Particular solutions in a convex quadrilateral

The vertices are A(0, 0), B(2, 0), C(4, 1) and D(6, 5), anticlockwise. Enclose the lowest eigenvalues of the continuum −∇² with hard walls.

Bounds are rounded outwards (lower ones down, upper ones up), and the relative error ε is rounded up.

In polar coordinates about a corner, with θ = 0 on the next side and continuous across the polygon, write [ν] = J_ν(2.12r) sin νθ. If ν is a multiple of 180°/angle, this vanishes on both adjacent sides. The sum u of the terms below solves −∇²u = 2.12²u exactly, and is fitted to be small on the walls. Every fit starts from an accurate finite-element estimate of the level.

corner | angle | terms | r, θ at (3.2, 1.6) | value there
A | 39.81° | −0.01[4.522] | 3.578, 26.6° | −0.0014
B | 153.43° | 0.33[1.173] + 0.04[2.346] + 0.11[3.519] | 2.000, 26.6° | 0.0450
C | 143.13° | 1.8[1.258] − 0.13[2.515] + 0.63[3.773] | 1.000, 79.7° | 0.9533
D | 23.63° | 0.02[7.618] | 4.405, 10.7° | 0.0065

side | u at its midpoint, corner by corner | proved bound on its size along the side
AB | −0.019 − 0.001 = −0.020 | 0.025
BC | −0.0024 + 0.0011 = −0.0013 | 0.0050
CD | −0.0008 + 0.0060 = 0.0052 | 0.011
DA | −0.065 + 0.078 = 0.013 | 0.023

On the disc of radius 0.8 about (3.2, 1.6), the angular mean of u is 1.003 J₀(2.12r), whose square integrates to 1.003²π×0.8²(J₀² + J₁²), with J₀ = 0.400 and J₁ = 0.578 at the rim. So ‖u‖ ≥ 0.999. Then ε = (wall maximum)√area/‖u‖ ≤ 0.025√8/0.999 ≤ 0.071, and Moler–Payne puts a level between 2.12²/(1 ± ε), in [4.19, 4.84]. It is λ₁, since finite elements prove λ₂ ≥ 6.63. Longer sums, with the wavenumber refitted, give:

terms | relative error ε | lower | upper | time
16 | 0.035 | 4.32 | 4.64 | 0.2 s
24 | 0.0083 | 4.443 | 4.518 | 0.3 s
32 | 0.0027 | 4.468 | 4.493 | 0.4 s
40 | 0.00097 | 4.4762 | 4.4850 | 0.4 s
48 | 0.00024 | 4.4795 | 4.4818 | 0.5 s

With one corner left out and all 32 terms placed at the others, ε is 0.097 without C (ν = 1.258), 0.037 without B (ν = 1.173), 0.0032 without D (ν = 7.618) and 0.0022 without A (ν = 4.522).

Higher levels are enclosed in the same way, and numbered by finite-element bounds on their neighbours.

level | the one before ≤ | the next ≥ | ε, 48 terms | enclosure
2 | 4.49 | 8.94 | 0.00041 | 6.6920 to 6.6976
3 | 6.70 | 11.6 | 0.00029 | 9.0575 to 9.0629
4 | 9.07 | 14.5 | 0.051 | 11.2 to 12.5